Glauber dynamics of the Ising antiferromagnet in a field on the square lattice

Every site of the square lattice (each site has 4 neighbours) has a spin + or −. A configuration's weight has a factor 3/5 per bond with equal spins and 5 per +. At rate 1 each site is redrawn given the rest. Bound the generator's least nonzero decay rate Δ, for all large periodic systems whose sides are multiples of 6 cells.

All bounds and ranges are rounded outwards (lower limits down, upper ones up). The percentage width comes from the printed bounds.

Dobrushin's bound. A one-site difference between two coupled copies heals at rate 1. It spreads to a neighbour no faster than its influence, the total variation by which it changes that neighbour's law. So Δ ≥ 1 − Σ influence. Throughout, outside neighbours are treated as independent, even if shared or adjacent, which only adds cases. A site's law, as one neighbour (the partner) changes, with one row for each value of its odds:
other neighbours | odds +:− without the partner | P(+) if the partner is +, − | influence (decimals rounded up)
+++ | 27:25 | 81/206, 9/14 | 180/721
++− | 3:1 | 9/14, 5/6 | 4/21
+−− | 25:3 | 5/6, 125/134 | 20/201
−−− | 625:27 | 125/134, 3125/3206 | 0.0419
Here 1 − (4·180/721) gives Δ ≥ 1/721.

Pairs. Minus the generator is a sum H of projectors hₓ = 1 − (conditional average over site x), which commute unless adjacent, so H² ≥ H + Σ{h,h′} over bonds. Also {h,h′} ≥ −c(h + h′), with c the two sites' maximal correlation given the rest. The largest distinct values:
their odds without each other | joint weights | c²
27:25, 27:25 | [[729,1125], [1125,625]] | 810000²/(1854·1750·1854·1750) = 32400/519841
So the largest c equals the largest influence, and this gains nothing on Dobrushin.

The coefficient of h may depend on the other sites, which h leaves alone. An exact check shows {h,h′} + ah + a′h′ ≥ 0 with these a, listed by the site's odds without its partner, for partner +, −:
27:25 → 0.2, 0.31; 625:27 → 0.04, 0.2; 3:1 → 0.17, 0.31; 25:3 → 0.09, 0.26
Over its bonds, a site's a add up to 4·0.2 = 0.8 amid ++++; 0.31 + 3·0.17 = 0.82 amid +++−; 2·0.31 + 2·0.09 = 0.8 amid ++−−; 0.04 + 3·0.26 = 0.82 amid +−−−; 4·0.2 = 0.8 amid −−−−. The largest possible sum is 0.82, so Δ ≥ 0.18.

Clusters. A semidefinite program shares the products in H² among the bonds and the connected sets of k sites, so that each set's Σb{h,h′} + Σah is ≥ 0 for every boundary. Then Δ ≥ 1 − Σa, summed over the sets that contain a site.
k | shapes | boundary cases | Δ ≥ (each a constant) | Δ ≥ (each a depends on the neighbours) | unknowns in the latter | seconds
2 | 1 | 10 | 0.00138 | 0.211 | 8 | 0.01
3 | 1 | 40 | 0.0639 | 0.230 | 27 | 0.05
4 | 3 | 149 | 0.156 | 0.241 | 61 | 1
5 | 4 | 663 | 0.233 | 0.252 | 153 | 45
Without the positive products of non-neighbours, k = 5 gives 0.231.

Upper bound. Δ ≤ ⟨H²⟩/⟨H⟩ for any test function. Take Σεₓuₓ, with u = 1, −1 on +, − and ε alternating in sign. With dₓ = hₓuₓ, the ratio is 1 + 2Σ_bonds Re(ε*ε′)⟨dd′⟩/Σ_sites |ε|²⟨d²⟩. Each average lies between its extremes over all boundary conditions of a surrounding patch:
patch | ⟨d²⟩ | ⟨dd′⟩ | Δ ≤
8 sites (0.02 s) | 0.531 to 0.917 | 0.091 to 0.204 | 0.604
10 sites (0.02 s) | 0.546 to 0.885 | 0.094 to 0.191 | 0.576
14 sites (0.03 s) | 0.566 to 0.831 | 0.099 to 0.169 | 0.524
20 sites (0.4 s) | 0.643 to 0.815 | 0.105 to 0.147 | 0.485
Per cell, the last is 1 + (−4·0.105)/(0.815). So 0.252 ≤ Δ ≤ 0.485, a width of 48% of the upper bound.